Weighted cluster bounds for the t–J model on the square lattice of plaquettes at n = 3/8

Spin-½ electrons move on an infinite two-dimensional lattice with sites A, B, C and D in each cell, and the operators c are projected so that no site is doubly occupied. Each cell's bonds, with the far end's cell offset in brackets, are of two types:
  α (in plaquettes): A–B, A–C, B–D, C–D, with t = 1, J = 1.5
  β (between plaquettes): B–A(1,0), D–C(1,0), C–A(0,1), D–B(0,1), with t = 0.7, J = 0.73
Each site has four bonds.

  H = Σ_bonds [−t T_ij + J(S_i·S_j − (1/4) n_i n_j)],

with T_ij = Σ_σ (c†_iσ c_jσ + h.c.), n_i = n_i↑ + n_i↓ and S_i the spin at i. There are n = 3/8 electrons per site, or 3/2 per cell, and e is the ground-state energy per site. How well do clusters of 2 to 10 sites bound e from below?

Bounds are rounded outwards (lower ones down, upper ones up). Unless stated otherwise, gaps and percentages come from the printed numbers.

Single bonds. Sharing each site's terms equally among its bonds writes H − μ Σ n_i, with μ = −2.8, as a sum of two-site operators h.
  α, 4 per cell: h = −T_12 + 1.5 S_1·S_2 − 0.375 n_1 n_2 + 0.7(n_1 + n_2). With N = 0 to 2 electrons the lowest levels are 0, −0.3 and −0.1.
  β, 4 per cell: h = −0.7 T_12 + 0.73 S_1·S_2 − 0.1825 n_1 n_2 + 0.7(n_1 + n_2). The levels are 0, 0 and 0.67.
A cell has ⟨Σ n_i⟩ = 1.5, so e ≥ [4 × (−0.3) + 4 × (0) − 2.8 × 1.5]/4 = −1.3500.

Upper bounds come from trial states. Uncorrelated sites, filled at random, have energy about −0.0784. A Fermi sea with one fixed spin direction on each site (a net spin of 0.19 per site) gives e ≤ −0.6718. Separate strips holding 7/8 of the bonds, in matrix-product states of bond dimension 120, give e ≤ −0.8591. A gap is the distance from a lower bound to −0.8591, relative to the energy −0.0784 + 0.8591 = 0.7807 gained over the uncorrelated sites.

Anderson's clusters. Averaging a ground state over the lattice's symmetries keeps its energy and gives equivalent terms equal means. All sites are equivalent. So if a cluster operator h has the same total coefficient, for each type of term, as one cell of H − μ Σ n_i, then 4e − 1.5μ = ⟨h⟩, which is at least the lowest level λ of h over all sectors of particle number and Sᶻ. Each bound has its own best μ, and a cluster's means refer to a mixture of the lowest states of h with the right density. The table gives the lower bound on e when each total is shared equally, and when the shares are optimized. Sites are named by position, so B10 is site B of cell (1,0).
row | sites | shape | bonds | largest sector | equal weights | optimized | gap | seconds
(a) | B00 D00 A10 | path | 1α 1β | 6 | −1.3106 | −1.2299 | 47% | <0.1
(b) | B00 D00 A10 C10 | 4-ring | 2α 2β | 12 | −1.1816 | −1.1816 | 41% | <0.1
(c) | A00 B00 D00 A10 | star | 2α 1β | 12 | −1.2828 | −1.1876 | 42% | <0.1
(d) | A00 B00 C00 D00 A01 | 4-ring, one dangling site | 4α 1β | 30 | −1.2553 | −1.1851 | 42% | <0.1
(e) | B00 C00 D00 B01 C10 | star | 2α 2β | 30 | −1.3359 | −1.1737 | 40% | <0.1
(f) | A00 B00 C00 D00 A01 B01 | two 4-rings | 5α 2β | 90 | −1.1519 | −1.1211 | 34% | 0.2
(g) | A00 B00 C00 D00 B01 C10 | 4-ring, two dangling sites | 4α 2β | 90 | −1.1931 | −1.1195 | 33% | 0.1
(h) | A00 B00 C00 D00 A01 B01 C01 | two 4-rings, one dangling site | 6α 2β | 210 | −1.1464 | −1.0807 | 28% | 0.5
(i) | A00 B00 C00 D00 A01 B01 C10 | two 4-rings, one dangling site | 5α 3β | 210 | −1.1026 | −1.0462 | 24% | 0.5
(j) | A00 B00 C00 D00 A01 B01 C01 D01 | three 4-rings | 8α 2β | 560 | −1.1130 | −1.0500 | 24% | 0.4
(k) | B01 D01 C10 A11 B11 C11 D11 A12 | two 4-rings, two dangling sites | 5α 4β | 560 | −1.1084 | −1.0092 | 19% | 0.7
(l) | A00 B00 C00 D00 A01 B01 A10 C10 A11 | four 4-rings | 6α 6β | 1680 | −1.0213 | −0.9986 | 18% | 1
(m) | A00 B00 C00 D00 A01 B01 D01 C10 A11 | three 4-rings, one dangling site | 6α 5β | 1680 | −1.0762 | −1.0016 | 18% | 2
(n) | A00 B00 C00 D00 A01 B01 C01 D01 A10 C10 | four 4-rings | 9α 4β | 4200 | −1.0674 | −1.0063 | 19% | 17
(o) | B00 C00 D00 A01 B01 D01 A10 C10 D10 A11 | three 4-rings, two dangling sites | 6α 6β | 4200 | −1.0927 | −1.0013 | 18% | 5
With equal weights (d), (e), (g), (j), (k), (n) and (o) each lose to some smaller cluster. Optimized, (k) with 8 sites beats every equal-weight row. At equal size, optimized (e) beats (d), (g) beats (f), (k) beats (j) and (o) beats (n) despite having fewer bonds.

Number the sites as listed, from 1. Row (a) has bonds α 12, β 13. Its optimized weights, at μ = −2.3, round to
  h = −4 T_12 − 2.8 T_13 + 6 S_1·S_2 + 2.92 S_1·S_3 − 1.5 n_1 n_2 − 0.73 n_1 n_3 + 5.13 n_1 + 2.67 n_2 + 1.4 n_3.
With 0, 1, 2, … electrons the lowest levels are about 0.00, −1.469, −1.473, 2.14. The proved minimum gives e ≥ [−1.4731 − 2.3 × 1.5]/4 ≥ −1.2308. A separate certificate, not shown, has less rounded coefficients, and its own minimum over all particle numbers gives −1.2299.

Row (f) has bonds α 12 13 24 34 56, β 35 46. Its optimized weights, at μ = −1.25, round to
  h = −0.4 T_12 − 1.75(T_13 + T_24)/2 − 1.19 T_34 − 0.66 T_56 − 2.8(T_35 + T_46)/2 + 1.42 S_1·S_2 + 3.35(S_1·S_3 + S_2·S_4)/2 + 1.62 S_3·S_4 − 0.39 S_5·S_6 + 2.92(S_3·S_5 + S_4·S_6)/2 + 0.99 n_1 n_2 − 0.74(n_1 n_3 + n_2 n_4)/2 − 0.86 n_3 n_4 − 0.89 n_5 n_6 − 0.73(n_3 n_5 + n_4 n_6)/2 + 0.25(n_1 + n_2)/2 + 3.71(n_3 + n_4)/2 + 1.04(n_5 + n_6)/2.
The levels are about 0.00, −1.46, −2.609, −2.607, −2.610, −1.90, −1.16. The proved minimum gives e ≥ [−2.6097 − 1.25 × 1.5]/4 ≥ −1.1212. A separate certificate with less rounded coefficients gives −1.1211.

Row (g) has bonds α 12 13 24 34, β 45 46. Its optimized weights, at μ = −1.41, round to
  h = −1.29(T_12 + T_13)/2 − 2.71(T_24 + T_34)/2 − 2.8(T_45 + T_46)/2 + 2.46(S_1·S_2 + S_1·S_3)/2 + 3.54(S_2·S_4 + S_3·S_4)/2 + 2.92(S_4·S_5 + S_4·S_6)/2 − 0.65(n_1 n_2 + n_1 n_3)/2 − 0.85(n_2 n_4 + n_3 n_4)/2 − 0.73(n_4 n_5 + n_4 n_6)/2 + 0.54 n_1 + 1.56(n_2 + n_3)/2 + 3.1 n_4 + 0.44(n_5 + n_6)/2.
The levels are about 0.00, −1.40, −2.363, −2.362, −2.23, −1.75, −0.14. The proved minimum gives e ≥ [−2.3633 − 1.41 × 1.5]/4 ≥ −1.1196. A separate certificate with less rounded coefficients gives −1.1195.

Row (k) has bonds α 12 45 46 57 67, β 14 26 34 68. In its certificate, at μ = −1.39, h is the sum over rows of the coefficient times the average of the operators.
operators | equal share | mean at equal shares (uncertified) | optimized coefficient, rounded
T_ij on α bonds, total −4:
  T_12 | 1/5 | 0.77 | −0.44
  T_45, T_67 | 2/5 | 0.51 | −1.53
  T_46 | 1/5 | 0.57 | −1.64
  T_57 | 1/5 | 0.72 | −0.39
T_ij on β bonds, total −2.8:
  T_14, T_26 | 1/2 | 0.43 | −1.43
  T_34, T_68 | 1/2 | 0.37 | −1.37
S_i·S_j on α bonds, total 6:
  S_1·S_2 | 1/5 | −0.05 | 0.24
  S_4·S_5, S_6·S_7 | 2/5 | −0.07 | 2.66
  S_4·S_6 | 1/5 | −0.16 | 2.57
  S_5·S_7 | 1/5 | −0.07 | 0.53
n_i n_j on α bonds, total −1.5:
  n_1 n_2 | 1/5 | 0.07 | −0.45
  n_4 n_5, n_6 n_7 | 2/5 | 0.18 | −0.25
  n_4 n_6 | 1/5 | 0.22 | −0.58
  n_5 n_7 | 1/5 | 0.09 | −0.22
S_i·S_j on β bonds, total 2.92:
  S_1·S_4, S_2·S_6 | 1/2 | −0.04 | 1.23
  S_3·S_4, S_6·S_8 | 1/2 | −0.01 | 1.69
n_i n_j on β bonds, total −0.73:
  n_1 n_4, n_2 n_6 | 1/2 | 0.19 | −0.41
  n_3 n_4, n_6 n_8 | 1/2 | 0.01 | −0.32
n_i, total 5.56:
  n_1, n_2 | 1/4 | 0.46 | 0.67
  n_3, n_8 | 1/4 | 0.08 | 0.27
  n_4, n_6 | 1/4 | 0.51 | 3.94
  n_5, n_7 | 1/4 | 0.45 | 0.68
The levels are about 0.00, −1.11, −1.953, −1.954, −1.953, −1.87, −1.75, −1.01, −0.17. The proved minimum gives e ≥ [−1.9539 − 1.39 × 1.5]/4 ≥ −1.0098. A separate certificate with less rounded coefficients gives −1.0092. Equal weights let ⟨n_4⟩ exceed ⟨n_3⟩ by 0.43, and the optimum brings both to about 0.38.

Reweighting (k) gains 0.0992, or 40% of its gap at equal weights. By the unrounded bounds of separate runs, reweighting only n_i gives 84% of that gain, only n_i n_j gives 48%, only S_i·S_j gives 17% and only T_ij gives 10%. Reweighting all but n_i gives 78%, all but n_i n_j gives over 99%, all but S_i·S_j gives 95% and all but T_ij gives 95%.

The gap 0.1501 of (k) splits among the terms of H by the difference of their uncertified means:
term | coefficient per site | mean in the bound | in the best trial state | part of the gap
T_ij on α bonds | −1 | 0.5213 | 0.5386 | −0.017
T_ij on β bonds | −0.7 | 0.4613 | 0.2352 | 0.158
S_i·S_j on α bonds | 1.5 | −0.0573 | −0.0587 | −0.002
n_i n_j on α bonds | −0.375 | 0.0977 | 0.0942 | 0.001
S_i·S_j on β bonds | 0.73 | −0.0330 | −0.0127 | 0.015
n_i n_j on β bonds | −0.1825 | 0.1008 | 0.1279 | −0.005

Result: −0.9986 ≤ e ≤ −0.8591, a gap of 18%. The lower bound comes from row (l), by a separate certificate that is not shown. The best mean-field energy found, −0.6718, is too high by 0.1873 to 0.3268.